Quantum Max Cut on a graph with 6 vertices and 11 edges, with weights

On 6 qubits, hᵢⱼ = (1 − SWAPᵢⱼ)/2 projects on a singlet. Bound the top eigenvalue λ of Σ w hᵢⱼ over the 11 edges:
w = 3 on 1–3, 2–3, 3–4, 3–5, 3–6
w = 2 on 1–2, 4–6, 5–6
w = 1 on 1–4, 2–5, 4–5

Bounds are rounded outwards (lower ones down, upper ones up). Percentages come from the printed bounds, and the share of λ that the matching achieves is rounded down.

Any state's score bounds λ from below. A maximum cut, {1,2,5,6} | {3,4}, misses 1–2, 2–5, 3–4, 5–6, and scores 16/2 as a product state. Singlets on the matching 1–2, 3–4, 5–6 leave 1/4 on the other edges, and score 7 + 17/4 = 11.25.

From above, a star of d edges has Σh ≤ (d+1)/2, so the positive parts of 2⟨h⟩ − 1 form a fractional matching. Its dual, yᵢ + yⱼ ≥ w with y = 2 on {3} and 1 on {1,2,4,5,6}, gives λ ≤ (24 + 7)/2 = 15.5.

Squares of Hermitian operators are nonnegative, and expand by h² = h and {hᵢⱼ, hᵢₖ} = (hᵢⱼ + hᵢₖ − hⱼₖ)/2. Images are under (1 2)(4 5).
  (2 − (h₁₃ + h₂₃ + h₃₄ + h₃₅))² = 4 − 1.5(h₁₃ + h₂₃ + h₃₄ + h₃₅) − 0.5(h₁₂ + h₁₄ + h₁₅ + h₂₄ + h₂₅ + h₄₅), weight 84
  (9 − 2h₁₄ − 6h₃₄ − 4h₄₅ − 5h₄₆)² = 81 − 17h₁₄ − 39h₃₄ − 30h₄₅ − 35h₄₆ − 6h₁₃ − 4h₁₅ − 5h₁₆ − 12h₃₅ − 15h₃₆ − 10h₅₆, weight 4, 2 images
  (3 − 2(h₁₂ + h₁₃ + h₂₃))² = 9 − 6(h₁₂ + h₁₃ + h₂₃), weight 101
  (3 − 2(h₁₃ + h₁₄ + h₃₄))² = 9 − 6(h₁₃ + h₁₄ + h₃₄), weight 36, 2 images
  (3 − 2(h₃₄ + h₃₆ + h₄₆))² = 9 − 6(h₃₄ + h₃₆ + h₄₆), weight 71, 2 images
  (3 − 2(h₄₅ + h₄₆ + h₅₆))² = 9 − 6(h₄₅ + h₄₆ + h₅₆), weight 7
The weighted sum is ≥ 0, with constant 84×4 + 2×4×81 + 101×9 + 2×36×9 + 2×71×9 + 7×9 = 3882. Dropping non-edges, each coefficient of −h should reach 324w:
  1–2: 84×0.5 + 101×6 = 648
  1–3, 2–3: 84×1.5 + 4×6 + 101×6 + 36×6 = 972
  1–4, 2–5: 84×0.5 + 4×17 + 36×6 = 326
  3–4, 3–5: 84×1.5 + 4×39 + 4×12 + 36×6 + 71×6 = 972
  3–6: 2×4×15 + 2×71×6 = 972
  4–5: 84×0.5 + 2×4×30 + 7×6 = 324
  4–6, 5–6: 4×35 + 4×10 + 71×6 + 7×6 = 648
So λ ≤ 3882/324 < 11.9815.

Diagonalization certifies 11.58113 ≤ λ ≤ 11.58114. Measured from the lower end, the stars are 34% off and these squares 3.5%. At level k of a hierarchy, a semidefinite program finds the best sum of squares of degree-k polynomials in Paulis or swaps:
  Pauli level 1 (9 moments): λ ≤ 13.5319, 17% off
  swap level 1 (34 moments): λ ≤ 11.5840, 0.025% off
  Pauli level 2 (34 moments): λ ≤ 11.58114, <0.001% off
  swap level 2 (43 moments, 0.2 s): λ ≤ 11.58114, <0.001% off

Total spin 3 scores 0. For each lower total spin S, the top eigenvalue, and its bound from swap level 1 with ⟨hS²⟩ = S(S+1)⟨h⟩ imposed:
  S = 2, irrep [5,1], dimension 6 − 1 = 5: 9; bound 9.001
  S = 1, irrep [4,2], dimension 15 − 6 = 9: x/2 ≈ 10.725, where x² − 38x + 355 = 0; bound 10.725
  S = 0, irrep [3,3], dimension 20 − 15 = 5: x/2 ≈ 11.581, where x² − 40x + 390 = 0; bound 11.582
Only S = 0 has a bound reaching λ.

By the printed squares alone, the matching achieves 11.25/11.9815 ≥ 93.8% of λ.